Ten impenetrable particles of unequal masses

Point particles of masses 1, 2, 3, 1, 1, 2, 2, 2, 2 and 2 keep that order in a hard box of length 1. H = −Σ(1/mᵢ)∂ᵢ², and ψ vanishes at every contact, so this is a billiard in a 10-simplex. Bound its ground energy E, in units of π².

Bounds are rounded outwards (lower ones down, upper ones up). Percentages come from the printed bounds.

Equal masses m are free fermions with E = 385/m, and adding mass lowers E, so 385/3 ≤ E ≤ 385.

Let s₀, …, s₁₀ be the gaps. Their product φ is positive, and its local energy Hφ/φ, whose minimum is a lower bound (Barta), is 2/(s₀s₁) + 1/(s₁s₂) + 2/(3s₂s₃) + 2/(s₃s₄) + 2/(s₄s₅) + 1/(s₅s₆) + 1/(s₆s₇) + 1/(s₇s₈) + 1/(s₈s₉) + 1/(s₉s₁₀). Apply AM–GM with the weights (8, 4, 3, 6, 6, 4, 5, 5, 4, 6)/51. The resulting monomial is least at s = (8, 12, 7, 9, 12, 10, 9, 10, 9, 10, 6)/102, so π²E ≥ 8×51³/(6¹⁸·7⁷·8²⁸·9³⁰·10⁴⁰·12³⁰)^(1/51), or E ≥ 146.0.

Dropping the kinetic energy of every (k + 1)-th particle turns it into a wall that may stand anywhere. A block between walls costs e/length², and by Hölder the blocks together cost at least (Σ∛e)³. Unequal blocks are triangles and tetrahedra, certified by finite elements. Their e and all cube roots are rounded down.

k | frozen particles | blocks' masses and e | cost
1 | 1, 3, 5, 7, 9 | (2) 1/2; (1) 1; (2) 1/2; (2) 1/2; (2) 1/2 | (0.793 + 1 + 0.793 + 0.793 + 0.793)³ ≥ 72.61
1 | 2, 4, 6, 8, 10 | (1) 1; (3) 1/3; (1) 1; (2) 1/2; (2) 1/2 | (1 + 0.693 + 1 + 0.793 + 0.793)³ ≥ 78.34
2 | 1, 4, 7, 10 | (2, 3) 2.062; (1, 2) 3.643; (2, 2) 5/2 | (1.272 + 1.538 + 1.357)³ ≥ 72.35
2 | 2, 5, 8 | (1) 1; (3, 1) 3.111; (2, 2) 5/2; (2, 2) 5/2 | (1 + 1.459 + 1.357 + 1.357)³ ≥ 138.4
2 | 3, 6, 9 | (1, 2) 3.643; (1, 1) 5; (2, 2) 5/2; (2) 1/2 | (1.538 + 1.709 + 1.357 + 0.793)³ ≥ 157.2
3 | 1, 5, 9 | (2, 3, 1) 8.346; (2, 2, 2) 7; (2) 1/2 | (2.028 + 1.912 + 0.793)³ ≥ 106.0
3 | 2, 6, 10 | (1) 1; (3, 1, 1) 10.12; (2, 2, 2) 7 | (1 + 2.163 + 1.912)³ ≥ 130.7
3 | 3, 7 | (1, 2) 3.643; (1, 1, 2) 11.25; (2, 2, 2) 7 | (1.538 + 2.240 + 1.912)³ ≥ 184.2
3 | 4, 8 | (1, 2, 3) 8.116; (1, 2, 2) 9.163; (2, 2) 5/2 | (2.009 + 2.092 + 1.357)³ ≥ 162.5

Each particle moves in k of its k + 1 rows, so E ≥ 72.61 + 78.34 ≥ 150.9, E ≥ (72.35 + 138.4 + 157.2)/2 ≥ 183.9 and E ≥ (106.0 + 130.7 + 184.2 + 162.5)/3 ≥ 194.4. From above, try Πsᵃ, with a power a for each gap.

gap | adjacent Σ1/m | a | Σ(1/m)/(2a − 1) | mean s
s₀ | 1 | 5/4 | 2/3 | 3.5/40.5 = 0.086
s₁ | 1 + 1/2 = 3/2 | 3/2 | 3/4 | 4/40.5 = 0.099
s₂ | 1/2 + 1/3 = 5/6 | 5/4 | 5/9 | 3.5/40.5 = 0.086
s₃ | 1/3 + 1 = 4/3 | 3/2 | 2/3 | 4/40.5 = 0.099
s₄ | 1 + 1 = 2 | 7/4 | 4/5 | 4.5/40.5 = 0.111
s₅ | 1 + 1/2 = 3/2 | 3/2 | 3/4 | 4/40.5 = 0.099
s₆ | 1/2 + 1/2 = 1 | 5/4 | 2/3 | 3.5/40.5 = 0.086
s₇ | 1/2 + 1/2 = 1 | 5/4 | 2/3 | 3.5/40.5 = 0.086
s₈ | 1/2 + 1/2 = 1 | 5/4 | 2/3 | 3.5/40.5 = 0.086
s₉ | 1/2 + 1/2 = 1 | 5/4 | 2/3 | 3.5/40.5 = 0.086
s₁₀ | 1/2 | 1 | 1/2 | 3/40.5 = 0.074

With Σ(2a + 1) = 40.5 and the fourth column's sum, Dirichlet's integral gives π²E ≤ 39.5×38.5×(331/45)/4. A polynomial factor improves on it:

degree | terms | E ≤ | excess over 194.4 | time
0 | 1 | 283.4 | 46% | 8 ms
1 | 11 | 282.8 | 45% | 8 ms
2 | 66 | 258.5 | 33% | 20 ms
3 | 286 | 253.7 | 31% | 0.2 s

So 194.4 ≤ E ≤ 253.7, where the lower bound is that of k = 3. The last trial state has the mean gaps (0.086, 0.099, 0.083, 0.097, 0.112, 0.101, 0.089, 0.088, 0.088, 0.087, 0.070).